Is HAlF⁺ linear or bent?

Let ρ be the departure of the H–Al–F angle of HAlF⁺ from 180°, in radians, and model the bend as motion in a whole plane with radius ρ. In cm⁻¹,

H = −8.4∇² + V, V = 4573ρ² + 221ρ⁴.

V was fitted to CCSD(T)/def2-TZVPP energies along a relaxed scan to ρ = 0.8 (rms error under 0.5 cm⁻¹), and K = 8.4 comes from the mass-weighted length of that path's inner part; the rounded numbers define H. Its levels E(n, ℓ) have n radial nodes and angular momentum ℓ. Bound γ = 1 − 4[E(0,1) − E(0,0)]/[E(1,0) − E(0,0)], which is −1 for a harmonic linear molecule and +1 for a rigidly bent one. All claims are about this model, not about experiment.

Bounds, including derived ones, are rounded outwards (lower ones down, upper ones up). Slacks come from the printed numbers.

V is lowest at 180°, with harmonic quantum 2√(8.4·4573) = 392.0. Put t = ρ². The uncertainty relation in sector ℓ is ⟨−∇²⟩⟨t⟩ ≥ (ℓ + 1)², so a line under V(t) gives a bound. V exceeds its tangent at t = b by 221(t − b)². For ℓ = 0, b = 0.04 gives −0.354 + 2√(8.4·4590.68), so E(0,0) ≥ 392.38. For ℓ = 1, b = 0.09 gives −1.790 + 4√(8.4·4612.78), so E(0,1) ≥ 785.58. For ℓ = 2, b = 0.1 gives −2.21 + 6√(8.4·4617.2), so E(0,2) ≥ 1179.4.

From above, the radial function ρ^p exp(−kt) has ⟨tʲ⟩ = (p + 1)…(p + j)/(2k)ʲ and kinetic energy 2Kk(1 + ℓ²/p), or 2Kk at ℓ = 0. For ℓ = 0, p = 0 and k = 11.7 give kinetic energy 196.56000 and ⟨V⟩ = 195.42735 + 0.80722, so E(0,0) ≤ 392.7946. For ℓ = 1, p = 1 and k = 11.7 give kinetic energy 393.12000 and ⟨V⟩ = 390.85470 + 2.42165, so E(0,1) ≤ 786.3964. For ℓ = 2, p = 2 and k = 11.8 give kinetic energy 594.72000 and ⟨V⟩ = 581.31356 + 4.76156, so E(0,2) ≤ 1180.7952.

Barta's bound, the least local energy Hψ/ψ of a nodeless radial function, can follow the shape of V. The function exp(−12.3127t)(1 + 0.445t)^1.4 has local energy

(392.774 + 349.79t + 68.7586t² + 93.5493t³ + 43.7635t⁴)/(1 + 0.445t)²,

which dips to 392.7739 at t = 0 and 392.7743 at t = 0.046. The table gives its minimum, checked by Sturm's theorem, and each bound's slack, which is its distance to the opposite bound in the last row of the final table, relative to the zero-point energy 392.8.

ℓ | Barta's function | bound | slack | slack of the tangent | slack from above
0 | exp(−12.3127t)(1 + 0.445t)^1.4 | 392.773 | 0.0053% | 0.11% | 0.00019%
1 | ρ exp(−12.8283t)(1 + 0.256t)^4.4 | 786.364 | 0.0069% | 0.21% | 0.0014%
2 | ρ² exp(−12.9137t)(1 + 0.24t)^5 | 1180.740 | 0.012% | 0.35% | 0.0023%

E(1,0) has a node, so Barta's bound does not reach it. Write V = −10.6964 + 4670.24ρ² + 221(ρ² − 0.22)², and replace the square of R = ρ² − 0.22 by RPR ≤ R², where P projects on N states of the oscillator in front, as Bazley and Fox do. That lowers every level and leaves a finite matrix. With Ritz values from above, in N + 1 states:

N | E(0,0) | E(0,1) | E(0,2) | E(1,0) | γ | time
1 | [392.40, 392.80] | [785.60, 786.40] | [1179.5, 1180.8] | [1178.0, 1181.6] | [−1.008, −0.990] | 10 ms
2 | [392.79384, 392.79387] | [786.39092, 786.39096] | [1180.7863, 1180.7865] | [1180.0, 1181.6] | [−1.0000, −0.9959] | 10 ms
3 | [392.79386, 392.79387] | [786.39094, 786.39096] | [1180.7863, 1180.7865] | [1181.5871, 1181.5873] | [−0.995946, −0.995944] | 10 ms

So in this model HAlF⁺ is close to the linear limit. E(1,0) − E(0,2), which is zero for an oscillator, lies in [0.80060, 0.80100]; first order in 221ρ⁴ gives 2·221·8.4/4573 = 0.812.

Gaps and ratios use the printed bounds unless stated. Intermediate decimals and uncertified values are each rounded from full precision. The verdict uses the row N = 3.